Order of two Bloch levels at k = (0, 1) in a centred rectangular lattice with plane group c2mm

A particle in the infinite continuum has H = −∇² + V, with

V = −0.3 C₁ − 0.2 C₂
C₁ = cos x cos y
C₂ = cos 2x

The coordinates are the phases bᵢ·r of the conventional cell's reciprocal basis, so ∇² = ∂x² + 0.75∂y², with energies in units of ħ²b₁²/2m. Reciprocal vectors G = (h, j) have integer entries with h + j even, and |G|² = h² + 0.75j².

At Bloch vector k = (0, 1), sector A is even under (x, y) → (−x, y) and (−x, −y). Sector B is even under (−x, y), and odd under (−x, −y). Bound their lowest levels, E_A and E_B, and Δ = E_B − E_A.

Bounds are rounded outwards (lower ones down, upper ones up). Percentages, and bounds on Δ for this V, come from the printed numbers.

Term by term, V ≥ v = −(0.3×1 + 0.2×1) = −0.5.

Sector A has symmetrized waves of kinetic energy 0.75, 1, 4, …, of which five are needed.

function | kinetic energy t | mean square
f₁ = cos y | 0.75 | 1/2
f₂ = cos x | 1 | 1/2
f₃ = cos x cos 2y | 4 | 1/4
f₄ = cos 2x cos y | 4.75 | 1/4
f₅ = cos 3x | 9 | 1/2

C₁f₁ = (1/2) f₂ + (1/2) f₃
C₂f₁ = f₄
Vf₁ = −0.15 f₂ − 0.15 f₃ − 0.2 f₄
C₁f₂ = (1/2) f₁ + (1/2) f₄
C₂f₂ = (1/2) f₂ + (1/2) f₅
Vf₂ = −0.15 f₁ − 0.1 f₂ − 0.15 f₄ − 0.1 f₅

So f₁ has energy θ = 0.75, and squared couplings (after normalization) w₂ = 0.15² = 0.0225, w₃ = 0.15²/2 = 0.01125 and w₄ = 0.2²/2 = 0.02. Orthogonal to f₁ and f₂, H ≥ t + v ≥ 4 − 0.5 = 3.5. So E = 0.645 is a lower bound if the Schur complement of H − E on f₁ and f₂ is nonnegative. Each other function lowers that by at most the product of its couplings over t + v − E, which leaves 1/2 × [[a, b], [b, c]], with
a = 0.105 − 0.01125/2.855 − 0.02/3.605 ≥ 0.0955
c = 0.255 − 0.01125/3.605 − 0.01/7.855 ≥ 0.2506
|b| = |−0.15 − 0.015/3.605| ≤ 0.1542
As a > 0 and ac ≥ b², E_A ≥ 0.645. From above, f₁ + u f₂ has energy (0.75 − 0.3 u + 0.9 u²)/(1 + u²), and u = 0.62 gives E_A ≤ 0.658.

Sector B starts at t = 0.75, 4, 4.75, …, of which five are needed.

function | t | mean square
g₁ = sin y | 0.75 | 1/2
g₂ = cos x sin 2y | 4 | 1/4
g₃ = cos 2x sin y | 4.75 | 1/4
g₄ = cos 3x sin 2y | 12 | 1/4
g₅ = cos 4x sin y | 16.75 | 1/4

C₁g₁ = (1/2) g₂
C₂g₁ = g₃
Vg₁ = −0.15 g₂ − 0.2 g₃
C₁g₃ = (1/4) g₂ + (1/4) g₄
C₂g₃ = (1/2) g₁ + (1/2) g₅
Vg₃ = −0.1 g₁ − 0.075 g₂ − 0.075 g₄ − 0.1 g₅

Here θ = 0.75, and w₂ = 0.15²/2 = 0.01125 and w₃ = 0.2²/2 = 0.02. Keeping g₁ and g₃, with E = 0.7407 below 4 − 0.5:
a = 0.0093 − 0.01125/2.7593 ≥ 0.00522
c = 2.00465 − 0.0028125/2.7593 − 0.0028125/10.7593 − 0.005/15.5093 ≥ 2.00304
|b| = |−0.1 − 0.005625/2.7593| ≤ 0.10204
As a > 0 and ac ≥ b², E_B ≥ 0.7407. From above, g₁ + u g₃ has energy (0.75 − 0.2 u + 2.375 u²)/(1 + 0.5 u²), and u = 0.05 gives E_B ≤ 0.7451.

So far 0.0827 ≤ Δ ≤ 0.1001, which already puts A lower. Now let P project on a sector's n functions of least kinetic energy, listed above or not. Ritz's upper bound ignores the rest. Schur's lower bound keeps the couplings to them, but lowers V to −0.5 among them. Aronszajn's lowers W = V + 0.5 ≥ 0 to WP(PWP)⁻¹PW, and also bounds the second level, which Temple's inequality needs.

sector | n | Ritz (upper) | Schur | Aronszajn | Temple | (upper − best lower)/splitting | time
A | 1 | 0.75 | 0.42 | 0.46 | −0.04 | 307% | 4 ms
A | 3 | 0.6548 | 0.6456 | 0.6459 | 0.5522 | 9.4% | 4 ms
A | 7 | 0.6466617 | 0.6466565 | 0.6466565 | 0.6464751 | 0.0055% | 4 ms
A | 17 | 0.64665670 | 0.64665669 | 0.64665669 | 0.64665668 | 1.1×10⁻⁵% | 4 ms
B | 1 | 0.7500 | 0.7402 | 0.7404 | 0.7387 | 10% | 4 ms
B | 3 | 0.7412678 | 0.7412603 | 0.7412604 | 0.7412454 | 0.0078% | 3 ms
B | 7 | 0.74126148 | 0.74126062 | 0.74126062 | 0.74125729 | 0.00091% | 4 ms

Hence 0.09460392 ≤ Δ ≤ 0.09460479, and A is lower. Among all the levels at this k (uncertified), E_A is band 1 and E_B is band 2.

First-order perturbation theory gives Δ = 0, missing the splitting. Second order gives 0.75 − 0.0225/0.25 − 0.01125/3.25 − 0.02/4 ≈ 0.651538 for A, which is provably too high, by about 5.2% of |Δ|. For B it gives 0.75 − 0.01125/3.25 − 0.02/4 ≈ 0.741538, which is provably too high, by about 0.29% of |Δ|.

By Hellmann–Feynman, ⟨C⟩ is a level's slope in that term's amplitude. Every term has mean 0 in f₁ and g₁. The means in the converged states are uncertified, and the last column is proved.

term | mean in state A | in state B | Δ without the term
C₁ | 0.48 | 0.02 | [−0.000001, 0.000001]
C₂ | 0.19 | 0.05 | [0.0701, 0.0702]